Electrons at fillings 2/9, 2/5 and 3/5 of graphene's N = 3 Landau level, near a stronger dielectric

Spin-polarized electrons on the infinite plane are confined to graphene's N = 3 Landau level, with ν particles per flux quantum. Lengths are in magnetic lengths ℓ, and energies in e²/ℓ. A half-space with 9 times the host's permittivity begins at distance 1, which gives each unit charge an image −0.8. The pair potential is v(r) = 1/r − 0.8/√(r² + 4), with transform v̂(k) = 2π(1 − 0.8 exp(−2k))/k. The level's form factor is F = 1 − (5/4)x + (1/4)x² − (1/96)x³, with x = k². We bound ε, the least interaction energy per particle less the uniform mean field, in this projected model.

Bounds are rounded outwards: lower ones and their terms down, and upper ones (the trial states' energies) up. Gaps and percentages come from the printed numbers.

The guiding centres Rⱼ have a structure factor s = ⟨|Σⱼ exp(ik·Rⱼ)|²⟩/N ≥ 0, averaged over angles and without the mean density's peak. Write x = k² and [f] = ∫s f exp(−x/2) dx. A particle has on average aₘ = 2ν − 2(−1)ᵐ + [Lₘ] ≥ 0 partners of relative angular momentum m, with Laguerre's Lₘ(x). The statistics make aₘ = 0 for even m. Pairs of holes can't be negative in number either, so aₘ ≥ 8 − 4/ν for odd m. With U = (1 − (5/4)x + (1/4)x² − (1/96)x³)² v̂/(4π), ε = ε₀ + [U]/2, where ε₀ = −½∫U exp(−x/2) dx = −0.19910, rounded down. Since s ≥ 0, any W ≤ U has [W] ≤ [U]. A certificate is a W whose moment the constraints bound from below. Interval arithmetic proves each inequality for all x > 0.

Those are the pair constraints. For three-fermion operators O, ⟨O†O + OO†⟩ ≥ 0 gives matrix conditions on the same unknowns. T2 is for a pair with odd m and a hole with angular momentum j about it, up to some m + j. Its diagonal is aₘ/4 + [ψ] ≥ 1, where ψ = 2(i!/(i + l)!) xˡ Lᵢ⁽ˡ⁾(x)² exp(−x/2), i = min(m, j) and l = |m − j|. T1 is for three particles, up to some total angular momentum, and starts with 3a₁ + a₃ ≥ 16 − 16/(3ν).

ν = 2/9.
W = 0.0704L₀ + 0.0273L₂ + 0.0189L₃ + 0.0375L₄ + 0.0354L₅ + 0.019L₆ + 0.004L₇ = 0.2125 − 0.5803x + 1.032x²/2 − 1.0429x³/6 + 0.6395x⁴/24 − 0.2334x⁵/120 + 0.047x⁶/720 − 0.004x⁷/5040 ≤ U

x | 0.5 | 1.1 | 2 | 4.5 | 7 | 10.3 | 15
U | 0.1084 | 0.0032 | 0.1146 | 0.0610 | 0.1618 | 1.659 | 1.443
W | 0.0312 | 0.0032 | 0.0935 | 0.0609 | 0.1286 | 1.650 | 0.8897

So [W] = 0.1918 − 0.425ν + 0.0189a₃ + 0.0354a₅ + 0.004a₇, and ε ≥ −0.19910 + 0.04867 = −0.15043.

ν = 2/5. Use T2 for m = 1 and j = 1, with ψ = 2(1 − x)² exp(−x/2). The optimum with pair constraints alone violates it, with a₁/4 + [ψ] = 0.792.
W = 0.03674L₀ + 0.0102L₁ + 0.01518L₂ + 0.02233L₄ + 0.02521L₅ + 0.01378L₆ + 0.00184L₇ + 0.0408ψ = 0.12528 − 0.35149x + 0.6466x²/2 − 0.68142x³/6 + 0.41948x⁴/24 − 0.14653x⁵/120 + 0.02666x⁶/720 − 0.00184x⁷/5040 + 0.0408ψ ≤ U

x | 0.5 | 1 | 2 | 5.3 | 7 | 12.2
U | 0.1084 | 0.00005 | 0.1146 | 0.0051 | 0.1618 | 2.340
W | 0.0331 | −0.0002 | 0.0799 | 0.0051 | 0.1391 | 2.340

So [W] = 0.14236 − 0.25056ν + 0.02521a₅ + 0.00184a₇ + 0.0408(a₁/4 + [ψ] − 1), and ε ≥ −0.19910 + 0.02106 = −0.17804.

ν = 3/5. Use T2 for m = 1 and j = 1, with ψ = 2(1 − x)² exp(−x/2). The optimum with pair constraints alone violates it, with a₁/4 + [ψ] = 0.861.
W = 0.03674L₀ + 0.0102L₁ + 0.01518L₂ + 0.02233L₄ + 0.02521L₅ + 0.01378L₆ + 0.00184L₇ + 0.0408ψ = 0.12528 − 0.35149x + 0.6466x²/2 − 0.68142x³/6 + 0.41948x⁴/24 − 0.14653x⁵/120 + 0.02666x⁶/720 − 0.00184x⁷/5040 + 0.0408ψ ≤ U

x | 0.5 | 1 | 2 | 5.3 | 7 | 12.2
U | 0.1084 | 0.00005 | 0.1146 | 0.0051 | 0.1618 | 2.340
W | 0.0331 | −0.0002 | 0.0799 | 0.0051 | 0.1391 | 2.340

So [W] ≥ 0.02809 + 0.02521(a₅ − 4/3) + 0.00184(a₇ − 4/3) + 0.0408(a₁/4 + [ψ] − 1), and ε ≥ −0.19910 + 0.01404 = −0.18506.

Upper bounds come from Hartree–Fock states. Uniform occupation gives νε₀, and each density wave adds its direct energy less its exchange.

State | ν = 2/9 | ν = 2/5 | ν = 3/5
uniform occupation | −0.0442 | −0.0796 | −0.1194
stripes | −0.1160 (period 6.4) | −0.1463 (period 6.6) | −0.1639 (period 6.6)
triangular Wigner crystal | −0.1091 | −0.1139 | −0.1423 (of holes)
triangular crystal of 2-particle bubbles | −0.1307 | −0.1335 | −0.1553 (of holes)
triangular crystal of 3-particle bubbles | −0.1068 | −0.1484 | −0.1653 (of holes)
triangular crystal of 4-particle bubbles | −0.0696 | −0.1440 | −0.1624 (of holes)
triangular crystal of 5-particle bubbles | – | −0.1319 | −0.1543 (of holes)

Optimized lower bounds follow, first from the pair constraints up to a given m, and last with one group of them left out.

Constraints | ν = 2/9 | ν = 2/5 | ν = 3/5 | Time
s ≥ 0 alone | −0.1991 | −0.1991 | −0.1991 | –
m ≤ 1 | −0.1991 | −0.1991 | −0.1991 | 0.1 s
m ≤ 3 | −0.1991 | −0.1991 | −0.1991 | 0.1 s
m ≤ 5 | −0.1829 | −0.1930 | −0.1950 | 0.07 s
m ≤ 7 | −0.1502 | −0.1811 | −0.1871 | 0.06 s
m ≤ 11 | −0.1481 | −0.1797 | −0.1862 | 0.1 s
m ≤ 15 | −0.1479 | −0.1796 | −0.1861 | 0.1 s
m ≤ 19 | −0.1478 | −0.1796 | −0.1861 | 0.1 s
pairs and T1 to 15 | −0.1478 | −0.1743 | −0.1826 | 0.3 s
pairs and T2 to 4 | −0.1478 | −0.1775 | −0.1847 | 0.2 s
pairs and T2 to 10 | −0.1473 | −0.1698 | −0.1796 | 0.6 s
pairs and T1 to 15 and T2 to 16 | −0.1464 | −0.1669 | −0.1776 | 1.4 s
m ≤ 19 without the statistics' zeros | −0.1482 | −0.1809 | −0.1870 | –
m ≤ 19 without aₘ ≥ 0 | −0.1975 | −0.1979 | −0.1861 | –
m ≤ 19 without hole pairs | – | – | −0.1983 | –

With gaps relative to the best trial state's gain over uniform occupation:
At ν = 2/9, −0.1464 ≤ ε ≤ −0.1307 (18%); T1 and T2 close 8.2% of the gap that pairs leave.
At ν = 2/5, −0.1669 ≤ ε ≤ −0.1484 (27%); T1 and T2 close 41% of the gap that pairs leave.
At ν = 3/5, −0.1776 ≤ ε ≤ −0.1653 (27%); T1 and T2 close 41% of the gap that pairs leave.

The first amplitudes at the relaxations' optima are uncertified, and 0 means under 0.0005.

m | 1 | 3 | 5 | 7
pseudopotential Vₘ | 0.145 | 0.130 | 0.123 | 0.0713
ν = 2/9: aₘ with pair constraints | 0.57 | 0 | 0 | 0
with T1 and T2 | 0.55 | 0 | 0 | 0
in the best trial state | 1.00 | 0.02 | 0.12 | 0.41
ν = 2/5: aₘ with pair constraints | 2.00 | 0.17 | 0 | 2.00
with T1 and T2 | 1.59 | 0.83 | 0.20 | 2.31
in the best trial state | 1.54 | 0.87 | 1.00 | 1.50
ν = 3/5: aₘ with pair constraints | 2.67 | 1.45 | 1.33 | 2.67
with T1 and T2 | 2.39 | 1.89 | 1.47 | 2.87
in the best trial state | 2.36 | 1.91 | 2.00 | 2.33